BN¹¹⁺ at a bond length of 0.4: a lower bound from the local energy, built term by term

An electron moves around two fixed nuclei on the z axis: A, of charge 7, at z = −0.2, and B, of charge 5, at z = 0.2. Its distances are a from A and b from B. E is the ground-state energy. In atomic units, without the constant Coulomb energy between A and B,
  H = −∇²/2 + V, with V = −7/a − 5/b.
A large variational calculation gives E ≈ −38.1860 (computed), and the continuum starts at 0. The task is to prove a lower bound without a basis set.

The configurations are |a − b| ≤ 0.4 ≤ a + b. Let c = (a² + b² − 0.16)/(2ab), the cosine of the angle between the directions to A and B. The lowest state is unique and has no nodes, so it is a function of a and b. With Δ = ∇²,
  |∇a|² = 1, |∇b|² = 1, ∇a·∇b = c, Δa = 2/a, Δb = 2/b.

The local energy of φ = exp(−S) is
  W = Hφ/φ = V + ΔS/2 − |∇S|²/2.
For any state ψ of this form, integration by parts gives ⟨ψ|H − W|ψ⟩ = ∫|∇ψ − ψ∇φ/φ|²/2 ≥ 0, so E ≥ inf W (Barta's inequality). Here S must be finite inside the region. It may have cusps, but no kink across a surface, which would add a delta function to W. W is concave in the coefficients of S, so optimizing them is a convex problem with one constraint for each configuration, and only a few constraints are active. Adding a multiple of f to S changes W at the rate Δf/2 − ∇S·∇f. It can raise the best bound by at most its coefficient times the sum of these rates, weighted by the active constraints' Lagrange multipliers. Limits are for ε → 0⁺. Where W diverges, the constraint is that its leading coefficient is not negative, and the rates are those of that coefficient. The rates use the printed coefficients. Multipliers and optimized values are only computed. The multipliers add up to 1, apart from those where W diverges, and negligible ones are left out. “Proved” means that W ≥ the bound, with its denominators cleared, was verified rigorously for all configurations by Bernstein subdivision. Proved bounds are rounded down, and the gaps and their percentages come from the bounds and E as printed.

Start with S = αa + βb, for which
  W = (α − 7)/a + (β − 5)/b − α²/2 − β²/2 − αβc.
With β = 5 and α = 7, E ≥ −72 is proved, which leaves a gap of 34 to the computed E.
At the optimum, the active constraints are:
  (1) a = 0.2, b = 0.6 (on the axis, on the side of A): W = −α²/2 − αβ − β²/2 + 5α + 5β/3 − 130/3, multiplier 1
  (2) a = 0.4 + ε, b = ε (at B): εW → β − 5, multiplier 10
  (3) a = ε, b = 0.4 + ε (at A): εW → α − 7, multiplier 7
Constraint (1) lies on a = b − 0.4, where
  W = (β − 5)/b − (α + β)²/2 + 5(α − 7)/(5b − 2).

Each new term comes from a scan of simple ones, with constants sized from the variational wave function. Every candidate in turn is added, with all the coefficients roughly optimized, and one is picked by how much of the gap it closes, with a penalty for a long Δf. The other candidates shown are sampled afterwards, favouring those that gain, but leaving out any that beat it or nearly tie. Pairs of the candidates shown are tried too, though some may be skipped. A pair is kept only if it looks clearly better than those tried that include the term picked and have no tiny coefficient. The search also tries dropping a term that it added earlier, or changing any constant in it. These tries are reported only when they are adopted.

Round 1. About 50 candidates are tried for a term γf, including these:
  f = ln(1.4 + a − b), Δf = 2/(a(1.4 + a − b)) − 2/(b(1.4 + a − b)) + 2(c − 1)/(1.4 + a − b)².
  f = (a − b)⁴, Δf = 8(a − b)³/a − 8(a − b)³/b + 24(1 − c)(a − b)².
  f = ln(0.2 + (a − b)²), Δf = 4(a − b)/(a(0.2 + (a − b)²)) − 4(a − b)/(b(0.2 + (a − b)²)) + 4(1 − c)/(0.2 + (a − b)²) + 8(a − b)²(c − 1)/(0.2 + (a − b)²)².
  f = a/(a + b), Δf = 2/(a(a + b)) − 2(2 + c)/(a + b)² − 2a/(b(a + b)²) + 4a(1 + c)/(a + b)³.
  f = b²/(0.05 + b²), Δf = −40(20b² − 3)/(1 + 20b²)³.
  f = b²/(1 + b), Δf = 6/(1 + b) − 6b/(1 + b)² + 2b²/(1 + b)³.
  f = ln(2.4 − a + b), Δf = −2/(a(2.4 − a + b)) + 2/(b(2.4 − a + b)) + 2(c − 1)/(2.4 − a + b)².
With all the coefficients optimized again:
  f | rates at (1), (2), (3) | weighted sum | best γ | bound
  ln(1.4 + a − b) | 3.3, −0.56, 1 | 4.7 | 10 | −43
  (a − b)⁴ | −0.85, −0.26, −0.26 | −5.3 | −9.1 | −46
  ln(0.2 + (a − b)²) | −7.4, −2.2, −2.2 | −45 | −0.89 | −41
  a/(a + b) | −4.9, −2.5, 2.5 | −12 | no gain (meaning under about 1% of what is left to gain)
  b²/(0.05 + b²) | −4.4, 0, 0 | −4.4 | no gain
  b²/(1 + b) | −6.1, 0, 0 | −6.1 | no gain
  ln(2.4 − a + b) | −1.2, 0.5, −0.36 | 1.3 | 30 | −40
Keep ln(2.4 − a + b), so that S = αa + βb + γ ln(2.4 − a + b).
With γ = 31, β = −10.4 and α = 18.4, E ≥ −39.88 is proved, which leaves a gap of 1.7.
At the optimum, the active constraints are:
  (1) a = 0.131, b = 0.411 (on the side of A): multiplier 0.9
  (2) a = 0.455, b = 0.087 (on the side of B): multiplier 0.1

Round 2. About 45 candidates are tried for a term δf, including these:
  f = ln(0.05 + (a − b)²), Δf = 4(a − b)/(a(0.05 + (a − b)²)) − 4(a − b)/(b(0.05 + (a − b)²)) + 4(1 − c)/(0.05 + (a − b)²) + 8(a − b)²(c − 1)/(0.05 + (a − b)²)².
  f = ln(1 + a² + b²), Δf = 4(79 + 25a² + 25b²)/(25(1 + a² + b²)²).
  f = ln(0.2 + a + b), Δf = 2/(a(0.2 + a + b)) + 2/(b(0.2 + a + b)) − 2(1 + c)/(0.2 + a + b)².
  f = (a − b)², Δf = 12 − 4a/b − 4b/a − 4c.
  f = (a − b)³, Δf = −6a²/b + 30a + 6b²/a − 30b − 12ac + 12bc.
  f = ab/(2 + a + b), Δf = 2a/(b(2 + a + b)) + 2b/(a(2 + a + b)) + 2c/(2 + a + b) − 2a(2 + c)/(2 + a + b)² − 2b(2 + c)/(2 + a + b)² + 4ab(1 + c)/(2 + a + b)³.
One more from the sample is left out, because its weighted sum of rates is unreliable.
With all the coefficients optimized again:
  f | rates at (1), (2) | weighted sum | best δ | bound
  ln(0.05 + (a − b)²) | −6.6, −36 | −9.5 | −0.058 | −39.31
  ln(1 + a² + b²) | 1.2, −1.3 | 0.95 | 0.65 | −39.25
  ln(0.2 + a + b) | −2.1, −2.8 | −2.2 | −0.23 | −39.29
  (a − b)² | 1.0, −5.8 | 0.32 | 3.7 | −39.18
  (a − b)³ | −1.1, −2.9 | −1.3 | −1.0 | −39.05
  ab/(2 + a + b) | 0.062, 0.79 | 0.13 | 2.5 | −39.51
Keep (a − b)³, so that S = αa + βb + γ ln(2.4 − a + b) + δ(a − b)³.
With δ = −1, γ = 35.4, β = −12.27 and α = 20.22, E ≥ −39.06 is proved, which leaves a gap of 0.87.
At the optimum, the active constraints are:
  (1) a = 0.132, b = 0.414 (on the side of A): multiplier 0.57
  (2) a = 0.392, b = 0.153 (on the side of B): multiplier 0.37
  (3) a = 0.07, b = 0.47 (on the axis, on the side of A): multiplier 0.06

Round 3. About 45 candidates are tried for a term ηf, including these:
  f = a²/(0.5 + a), Δf = 6/(0.5 + a) − 6a/(0.5 + a)² + 2a²/(0.5 + a)³.
  f = ln(0.5 + a), Δf = 2/(a(0.5 + a)) − 1/(0.5 + a)².
  f = ln(0.2 + a + b).
  f = ab/(2 + a + b).
  f = ln(a + b), Δf = 2/(a(a + b)) + 2/(b(a + b)) − 2(1 + c)/(a + b)².
  f = b²/(0.5 + b²), Δf = −4(2b² − 3)/(1 + 2b²)³.
With all the coefficients optimized again:
  f | rates at (1), (2), (3) | weighted sum | best η | bound
  a²/(0.5 + a) | 1.2, −0.83, 2.8 | 0.54 | 0.31 | −38.95
  ln(0.5 + a) | −0.48, −2.6, 9.6 | −0.66 | −0.26 | −38.95
  ln(0.2 + a + b) | −2.3, −2.1, −3.0 | −2.3 | −0.24 | −38.52
  ab/(2 + a + b) | 0.057, 0.13, 1.2 | 0.15 | 2.6 | −38.66
  ln(a + b) | −4.3, −3.8, −5.9 | −4.2 | −0.12 | −38.58
  b²/(0.5 + b²) | −0.52, 2.5, −5.5 | 0.30 | 0.16 | −39.03
Keep ln(0.2 + a + b), so that S = αa + βb + γ ln(2.4 − a + b) + δ(a − b)³ + η ln(0.2 + a + b).
With η = −0.24, δ = −1, γ = 35.2, β = −11.84 and α = 20.452, E ≥ −38.54 is proved, which leaves a gap of 0.35.
At the optimum, the active constraints are:
  (1) a = 0.18, b = 0.462 (on the side of A): multiplier 0.67
  (2) a = 0.32, b = 0.08 (between A and B, on the side of B): multiplier 0.16
  (3) a = 0.12, b = 0.52 (on the axis, on the side of A): multiplier 0.11
  (4) a = 0.06, b = 0.34 (between A and B, on the side of A): multiplier 0.06
Constraint (2) lies on a = 0.2 + 0.5ℓ, b = 0.2 − 0.5ℓ for some ℓ, where
  W = 12δℓ − 50γ/((12 − 5ℓ)(2 + 5ℓ)) + 50γ/((12 − 5ℓ)(2 − 5ℓ)) − 50γ/(12 − 5ℓ)² + 10(3α + 5η − 21)/(3(2 + 5ℓ)) + 30δℓ²/(2 + 5ℓ) + 10(3β + 5η − 15)/(3(2 − 5ℓ)) − 30δℓ²/(2 − 5ℓ) − (α − β + 6δℓ² − 10γ/(12 − 5ℓ))²/2.

Round 4. About 40 candidates are tried for a term ζf, including these:
  f = b²/(0.2 + b²), Δf = −10(5b² − 3)/(1 + 5b²)³.
  f = ln(0.1 + a² + b²), Δf = 8(23 + 50a² + 50b²)/(1 + 10a² + 10b²)².
  f = ln(0.6 − a + b), Δf = −2/(a(0.6 − a + b)) + 2/(b(0.6 − a + b)) + 2(c − 1)/(0.6 − a + b)².
  f = (a − b)⁴.
With all the coefficients optimized again:
  f | rates at (1), (2), (3), (4) | weighted sum | best ζ | bound
  b²/(0.2 + b²) | −4.0, 13, −6.9, 11 | −0.70 | no gain
  ln(0.1 + a² + b²) | −8.6, 28, −17, 38 | −0.87 | −0.016 | −38.51
  ln(0.6 − a + b) | −1.4, 7.0, −6.4, −5.6 | −0.86 | −0.31 | −38.35
  (a − b)⁴ | 0.40, 0.94, −1.6, 1.7 | 0.34 | 0.47 | −38.45
Keep ln(0.6 − a + b), so that S = αa + βb + γ ln(2.4 − a + b) + δ(a − b)³ + η ln(0.2 + a + b) + ζ ln(0.6 − a + b).
With ζ = −0.31, η = −0.24, δ = −1.17, γ = 38.2, β = −12.7116 and α = 21.295, E ≥ −38.353 is proved, which leaves a gap of 0.17.
At the optimum, the active constraints are:
  (1) a = 0.122, b = 0.522 (on the axis, on the side of A): multiplier 0.3
  (2) a = 0.098, b = 0.302 (between A and B, on the side of A): multiplier 0.26
  (3) a = 0.45, b = 0.19 (on the side of B): multiplier 0.24
  (4) a = 0.22, b = 0.42 (on the side of A): multiplier 0.2
  (5) a = 0.4 + ε, b = ε (at B): εW → β + γ/2 − 12δ/25 + 5ζ + 5η/3 − 5, multiplier 0.14

Round 5. About 35 candidates are tried for a term κf, including these:
  f = ln(0.02 + (a − b)²), Δf = 4(a − b)/(a(0.02 + (a − b)²)) − 4(a − b)/(b(0.02 + (a − b)²)) + 4(1 − c)/(0.02 + (a − b)²) + 8(a − b)²(c − 1)/(0.02 + (a − b)²)².
  f = (a − b)⁴.
  f = a/(0.1 + b), Δf = 2/(a(0.1 + b)) − 2a/(b(0.1 + b)²) − 2c/(0.1 + b)² + 2a/(0.1 + b)³.
  f = b²/(0.1 + b), Δf = 6/(0.1 + b) − 6b/(0.1 + b)² + 2b²/(0.1 + b)³.
  f = ln(0.5 + a − b), Δf = 2/(a(0.5 + a − b)) − 2/(b(0.5 + a − b)) + 2(c − 1)/(0.5 + a − b)².
  f = ln(0.3 + ab), Δf = 2a/(b(0.3 + ab)) + 2b/(a(0.3 + ab)) + 2c/(0.3 + ab) − a²/(0.3 + ab)² − b²/(0.3 + ab)² − 2abc/(0.3 + ab)².
With all the coefficients optimized again:
  f | rates at (1), (2), (3), (4), (5) | weighted sum | best κ | bound
  ln(0.02 + (a − b)²) | −28, −0.26, −24, 0.50, −4.4 | −15 | −0.0036 | −38.300
  (a − b)⁴ | −1.6, 1.1, 0.24, 0.35, −0.26 | −0.10 | −0.50 | −38.317
  a/(0.1 + b) | 0.14, 15, 4.4, −3.5, −40 | −1.3 | no gain
  b²/(0.1 + b) | −5.90, 8.09, −0.187, −1.25, 0 | 0.039 | no gain
  ln(0.5 + a − b) | 63, −34, −4.7, −11, −1.1 | 6.6 | 0.014 | −38.288
  ln(0.3 + ab) | −0.60, 3.9, −2.4, −3.5, 1.3 | −0.26 | no gain
Keep ln(0.5 + a − b), so that S = αa + βb + γ ln(2.4 − a + b) + δ(a − b)³ + η ln(0.2 + a + b) + ζ ln(0.6 − a + b) + κ ln(0.5 + a − b).
With κ = 0.014, ζ = −0.4, η = −0.24, δ = −1.46, γ = 40.01, β = −13.289 and α = 21.863, E ≥ −38.292 is proved, which leaves a gap of 0.11.

In all, S = 21.863a − 13.289b + 40.01 ln(2.4 − a + b) − 1.46(a − b)³ − 0.24 ln(0.2 + a + b) − 0.4 ln(0.6 − a + b) + 0.014 ln(0.5 + a − b)
gives E ≥ −38.292. The gap is 0.31% of the first one, and 0.28% of the binding energy. Optimized, all the terms give −38.288, and leaving out one that was added earlier would give:
  without ln(2.4 − a + b): −40.5
  without (a − b)³: −38.81
  without ln(0.2 + a + b): −38.82
  without ln(0.6 − a + b): −38.52